Quantum bond vibrations in a C₁₉H₁₃⁻ skeleton with one five-membered ring, two six-membered rings and one eight-membered ring

In a Su–Schrieffer–Heeger model without Coulomb terms, 20 π electrons in all, each of spin ½, move on 19 carbon atoms, bonded along 1–2–3–4–5–6–7–8–9–1, 3–7, 4–13–12–11–10–5, 10–19–18–17–16–15–14–11. The one-electron matrix h has −t on each of the 22 bonds, and each t is the coordinate of its own untruncated oscillator, with the potential (t − 1)²/κ and the quantum ω. In units of an unstrained bond's hopping, κ = 0.8 and ω = 0.2. Enclose the ground energy E, counted from the free oscillators' zero-point energy.

Bounds are rounded outwards (lower ones down, upper ones up), and both terms of a bond's energy are rounded so as to lower it. The tables' gaps come from the printed numbers.

At t = 1, det(x + h) = x(x − 1)(x + 1)(x² − 2)(x¹⁴ − 19x¹² + 141x¹⁰ − 2x⁹ − 520x⁸ + 20x⁷ + 998x⁶ − 70x⁵ − 937x⁴ + 102x³ + 339x² − 52x − 14). The occupied Hückel levels are −2.523, −2.131, −1.751, −1.571, −1.414, −1.308, −1.000, −0.788, −0.338, 0, which before rounding give −25.650. A Lewis structure that doubles 1–9, 3–4, 5–6, 7–8, 10–19, 11–14, 12–13, 15–16, 17–18, at t = 1.8, gives E ≤ −9·2.8 = −25.2.

At any geometry the electrons' energy is at least −tr|X| + μ, with X = h − μ, and tr|X| ≤ tr(A + XA⁻¹X)/2 for every matrix A > 0. That is quadratic in the t's, so H lies above a set of softened harmonic oscillators. For μ = 0 and a diagonal A, each atom adds −A/2. A bond gains −ct², with c the mean of 1/A on its two atoms, and its ground energy is −c/(1 − κc) + (ω/2)(√(1 − κc) − 1).
A = 2.3, as in McClelland's bound, gives E ≥ −19·1.15 − 22(0.6667 + 0.0193) = −36.942. Better, take A = 2.2 on the 13 atoms with two bonds and 2.6 on the six atoms with three bonds:
nine bonds of type 2–2: c = 5/11, 1 − κc = 7/11, energy −0.7143 − 0.0203
eight bonds of type 2–3: c = 60/143, 1 − κc = 95/143, energy −0.6316 − 0.0185
five bonds of type 3–3: c = 5/13, 1 − κc = 9/13, energy −0.5556 − 0.0168
So E ≥ −(13·2.2 + 6·2.6)/2 − 9·0.7346 − 8·0.6501 − 5·0.5724 = −36.7742.

From above, relaxing the bonds to t = 1 + κp, with p the bond order, moves the levels to −3.63, −3.11, −2.62, −2.31, −2.07, −1.97, −1.54, −1.13, −0.65, −0.20, at an elastic cost of 6.457. From the unrounded levels, that determinant gives E ≤ −32.010, and mixing in states with one phonon and one electron–hole pair gives E ≤ −32.160 (30 ms). The unrounded levels' HOMO–LUMO gap goes from 0.145 to 0.737. The tables give upper minus lower bound relative to the upper bound's gain over Hückel, here 6.510. The choice A = |X|, with μ at the Fermi level, makes the inequality exact at one geometry. At the relaxed one its diagonal is 2.00, 1.99, 2.23, 2.21, 2.29, 1.77, 2.31, 1.95, 2.03, 2.15, 2.22, 1.96, 1.96, 1.90, 1.95, 1.92, 1.94, 1.93, 1.92. The first two rows are worked above, and the last bound is a separate certificate with a full matrix A.
A | E ≥ | gap
a number | −36.942 | 73%
by number of bonds | −36.7742 | 71%
|X| with every t ≈ 1.46 | no bound: the oscillators are unstable | undefined
|X| at the relaxed geometry | no bound: the oscillators are unstable | undefined
optimized (20 ms) | −32.802 | 9.9%

The optimized A leaves frequencies of 0.34 to 0.83 times ω. Against the determinant it loses 0.792, 7.6% of that in the potential's minimum and 92.4% in zero-point energy, while the phonon admixture gains 0.150. Uncertified:
bonds | Hückel p | relaxed t | mean t in the lower bound
1–2 | 0.69 | 1.58 | 1.56
1–9 | 0.62 | 1.46 | 1.46
2–3 | 0.60 | 1.46 | 1.46
3–4 | 0.46 | 1.38 | 1.36
3–7 | 0.51 | 1.41 | 1.40
4–5 | 0.46 | 1.38 | 1.38
4–13 | 0.63 | 1.48 | 1.46
5–6 | 0.61 | 1.48 | 1.48
5–10 | 0.51 | 1.41 | 1.39
6–7 | 0.54 | 1.46 | 1.44
7–8 | 0.56 | 1.42 | 1.43
8–9 | 0.70 | 1.60 | 1.58
10–11 | 0.57 | 1.52 | 1.43
10–19 | 0.43 | 1.26 | 1.36
11–12 | 0.63 | 1.47 | 1.46
11–14 | 0.36 | 1.23 | 1.32
12–13 | 0.64 | 1.56 | 1.54
14–15 | 0.82 | 1.72 | 1.61
15–16 | 0.44 | 1.26 | 1.36
16–17 | 0.78 | 1.71 | 1.59
17–18 | 0.46 | 1.27 | 1.38
18–19 | 0.78 | 1.70 | 1.59

one change | range of relaxed t | E ≥, relaxed A | E ≥, optimized A | E ≤ | gap
ω = 0.03 | as above | unstable | −32.140 | −32.034 | 1.7%
ω = 0.3 | as above | unstable | −33.157 | −32.224 | 14%
ω = 0.5 | as above | unstable | −33.818 | −32.337 | 22%
ω = 1 | as above | unstable | −35.300 | −32.563 | 40%
κ = 0.1 | 1.03 to 1.08 | −26.631 | −26.608 | −26.461 | 18%
κ = 0.2 | 1.07 to 1.17 | −27.566 | −27.522 | −27.272 | 15%
κ = 0.3 | 1.10 to 1.26 | −28.476 | −28.419 | −28.084 | 14%
κ = 1.2 | 1.33 to 2.10 | unstable | −36.265 | −35.447 | 8.3%
κ = 1.5 | 1.39 to 2.39 | unstable | −38.860 | −37.928 | 7.6%